Moment hierarchy for the spin-5/2 Heisenberg model on the pendant-spin fluorite net, J = (1, 1, 1)

Spins 5/2 sit on the infinite fluorite net with one extra site hanging from every site. Its 3D cell has six sites (A, B1, B2, C, D1, D2), and B1(−1,0,0) is B1 shifted by (−1,0,0) cells. Each cell's eleven bonds form three symmetry classes:
class 1, J₁ = 1: A–B1, A–B1(−1,0,0), A–B1(0,−1,0), A–B1(0,0,1), A–B2, A–B2(1,0,0), A–B2(0,1,0), A–B2(0,0,−1) (making a connected net)
class 2, J₂ = 1: A–C (to the pendant sites, making dimers)
class 3, J₃ = 1: B1–D2, B2–D1 (to the pendant sites, making dimers)
H = Σ J Sᵢ·Sⱼ counts each bond once, with ħ = 1. Bound the ground-state energy per site, e.

Bounds and proved ranges are rounded outwards (lower ends down, upper ends up). Gaps and percentages come from the printed numbers.

Let c₁, c₂, c₃ be the means of ⟨S·S⟩ over each class. Then e = (4/3)c₁ + (1/6)c₂ + (1/3)c₃. Squares give a first bound. Their four-spin terms cancel by S×S = iS, and an unbonded pair is given its extreme S·S.
Let S be A's spin, and L₁ the sum over B1, B1(−1,0,0), B1(0,−1,0), B1(0,0,1), B2, B2(1,0,0), B2(0,1,0), B2(0,0,−1) and L₂ the spin of C. For U = −13.66 S − 1.32 L₁ − 2.5 L₂ + iS×(0.53 L₁ + L₂) and V = 34.16 + S·(0.53 L₁ + L₂),
  0 ≤ U†·U + V² = 2799.6171 + 85.0715 S·L₁ + 157.94 S·L₂ + 4.200275 L₁² + 15.875 L₁·L₂ + 15L₂².
On average S·L₁ = 8c₁, S·L₂ = c₂, L₁² ≤ 420, L₁·L₂ ≤ 50 and L₂² = 8.75, so 680.572 c₁ + 157.94 c₂ ≥ −5488.7326.
Let S be B1's spin, and L₁ the sum over A, A(1,0,0), A(0,1,0), A(0,0,−1) and L₃ the spin of D2. For U = −7.62 S − 1.12 L₁ − 2.5 L₃ + iS×(0.45 L₁ + L₃) and V = 19.04 + S·(0.45 L₁ + L₃),
  0 ≤ U†·U + V² = 870.5851 + 39.8523 S·L₁ + 85.42 S·L₃ + 3.026275 L₁² + 13.475 L₁·L₃ + 15L₃².
On average S·L₁ = 4c₁, S·L₃ = c₃, L₁² ≤ 110, L₁·L₃ ≤ 25 and L₃² = 8.75, so 159.4092 c₁ + 85.42 c₃ ≥ −1671.60035.
Multiplying by 0.001045 and 0.003902 and adding gives e ≥ −12.25832 + R, with the remainder R = 0.00013 c₁ + 0.00162 c₂ + 0.00003 c₃ (rounded away from zero). Since c₁ ≥ −35/4, c₂ ≥ −35/4 and c₃ ≥ −35/4, R ≥ −0.01558. So e ≥ −12.2739.

Any state bounds e from above. These repeat a unit along the given cell vectors, perhaps with commuting or disjoint gates on top, so that interval arithmetic can evaluate them on the infinite lattice.
optimized unit | repeated by | e ≤
six unentangled spins | (1,0,0) (0,1,0) (0,0,1) | −11.4583
six spins with 11 commuting gates exp(−iθSᶻSᶻ), one a bond, in local axes | (1,0,0) (0,1,0) (0,0,1) | −11.8881
one 6-site cluster | (1,0,0) (0,1,0) (0,0,1) | −11.7181
one 6-site cluster joined by one 2-site gate | (1,0,0) (0,1,0) (0,0,1) | −11.7512

The matrix ⟨P†Q⟩ over any list of operators is positive semidefinite in every state. A ground state averaged over symmetries keeps its energy, so entries can be equated under translations and 48 point operations, and many vanish or coincide by spin symmetries and time reversal. Optimizing over the remaining entries, or moments, is a semidefinite program, whose dual certificate is verified in interval arithmetic. Lists are centred on A, B1, C and D1, with 1 included, and reach is the sum of an operator's sites' distances from the centre, in bonds. For example, with A, B1, C as sites 0 to 2, the matrix's real part, summed over components, includes
P \ Q | S₀ | S₁ | S₂ | iS₀×S₁ | iS₀×S₂
S₀ | 35/4 | c₁ | c₂ | −c₁ | −c₂
S₁ | c₁ | 35/4 | ⟨S₁·S₂⟩ | c₁ | 0
S₂ | c₂ | ⟨S₁·S₂⟩ | 35/4 | 0 | c₂
iS₀×S₁ | −c₁ | c₁ | 0 | 1225/16 − c₁ − ⟨(S₀·S₁)²⟩ | (35/4)⟨S₁·S₂⟩ − Re⟨(S₀·S₁)(S₀·S₂)⟩
iS₀×S₂ | −c₂ | 0 | c₂ | (35/4)⟨S₁·S₂⟩ − Re⟨(S₀·S₁)(S₀·S₂)⟩ | 1225/16 − c₂ − ⟨(S₀·S₂)²⟩

rung | operators added (how many at each centre) | moments | e ≥ | relative gap to −11.8881 | uncertified c₁, c₂, c₃ | seconds
1 | Sᵢ to reach 1 (10+6+2+2) | 9 | −16.0417 | 35% | −8.75, −8.75, −8.75 | <0.1
2 | Sᵢ to reach 2 (30+32+10+6) | 33 | −16.0417 | 35% | −8.75, −8.75, −8.75 | <0.1
3 | Sᵢ·Sⱼ on bonds to reach 5 (125+119+41+37) | 174 | −16.0417 | 35% | −8.75, −8.75, −8.75 | 0.2
4 | Sᵢ×Sⱼ on bonds to reach 3 (41+37+9+5) | 243 | −12.1671 | 2.3% | −6.48, −6.81, −7.19 | 0.4
5 | rank-2 SᵢSⱼ on bonds to reach 5 (125+119+41+37) | 437 | −12.1657 | 2.3% | −6.47, −6.81, −7.19 | 0.9
6 | products of spins two steps apart to reach 2 (168+108+24+12) | 1276 | −11.9889 | 0.85% | −6.38, −6.65, −7.12 | 3
7 | three-spin products to reach 2 (144+40+0+0) | 1351 | −11.9844 | 0.81% | −6.38, −6.64, −7.11 | 4
8 | Sᵢ to reach 4 (180+184+90+78); Sᵢ·Sⱼ on bonds to reach 7 (293+275+125+119); Sᵢ×Sⱼ on bonds to reach 5 (125+119+41+37); rank-2 SᵢSⱼ on bonds to reach 7 (293+275+125+119) | 3376 | −11.9575 | 0.58% | −6.37, −6.65, −7.06 | 45
Rank 2 is the symmetric traceless part of the tensor product, and pairs two steps apart get all three products. Three-spin products live on connected triples, as Sᵢ(Sⱼ·Sₖ) and Sᵢ·(Sⱼ×Sₖ). The levels of a two-arm star require c₁ + c₂ ≥ −15, but rungs 1, 2 and 3 have −17.50, −17.50 and −17.50. Rung 4 has −13.29. Here and below, a list inherits the bound of any list that it contains, where that is higher than its own solve gave.

Starting from rung 7's −11.9844, each group of operators is either dropped or extended by one shell, and the extensions' gains were used to choose rung 8:
operators | e ≥ if dropped | next reach (how many) | moments | e ≥ if extended
Sᵢ | −12.0902 | 3 (90+78+30+32) | 1532 | −11.9735
Sᵢ·Sⱼ on bonds | −11.9931 | 7 (293+275+125+119) | 1795 | −11.9844
Sᵢ×Sⱼ on bonds | −12.0387 | 5 (125+119+41+37) | 1351 | −11.9783
rank-2 SᵢSⱼ on bonds | −11.9846 | 7 (293+275+125+119) | 2667 | −11.9844
products of spins two steps apart | −12.0365 | not run | – | –
three-spin products | −11.9889 | 3 (272+168+32+16) | 1791 | −11.9792
Dropping Sᵢ costs most, 0.1058 or 110% of that rung's gap. Of the extensions that were run, that of Sᵢ gains most, 0.0109 or 11% of that rung's gap.

Rung 8 raises the −12.2739 worked out above to −11.9575, with a separate certificate that isn't printed. So −11.9575 ≤ e ≤ −11.8881, which is 0.4298 to 0.4992 below the unentangled state's −11.4583. Quantum Monte Carlo on 1296 sites at temperature 1/20 gives an uncertified −11.9369 ± 0.0017, 30% of the way from the lower bound to the upper. Minimizing and maximizing a mean under rung 7 and e ≤ −11.8881 bounds it too.
symmetry-averaged mean | rung 8, uncertified | best trial state | proved range
c₁ | −6.372 | −6.355 | −6.490 to −6.159
c₂ | −6.646 | −6.615 | −7.249 to −5.773
c₃ | −7.060 | −6.939 | −7.559 to −6.506
S·S on A–D1 (2 steps) | 6.098 | not run | 5.712 to 6.223
S·S on A–A(1,0,0) (2 steps) | 5.987 | not run | 5.557 to 6.234
S·S on A–B1(1,−1,0) (3 steps) | −5.944 | not run | −6.295 to −5.429
S·S on A–C(1,0,0) (3 steps) | −6.073 | not run | not run
S·S on A–D1(1,1,0) (4 steps) | 6.006 | not run | not run

At other values of the spin S, rung 7 and a state with commuting gates, its repeating unit and angles chosen afresh for each row, give these bounds, beside the rung's uncertified means, all divided by S²:
S | e/S² ≥ | e/S² ≤ | relative gap | c₁ | c₂ | c₃ | S·S on A–D1
1/2 | −2.3261 | −2.2242 | 4.6% | −1.07 | −1.44 | −1.99 | 0.87
1 | −2.0565 | −2.0126 | 2.2% | −1.05 | −1.17 | −1.39 | 0.94
3/2 | −1.9773 | −1.9500 | 1.4% | −1.03 | −1.11 | −1.24 | 0.96
2 | −1.9396 | −1.9198 | 1.0% | −1.03 | −1.08 | −1.18 | 0.97
3 | −1.9031 | −1.8903 | 0.68% | −1.02 | −1.05 | −1.11 | 0.98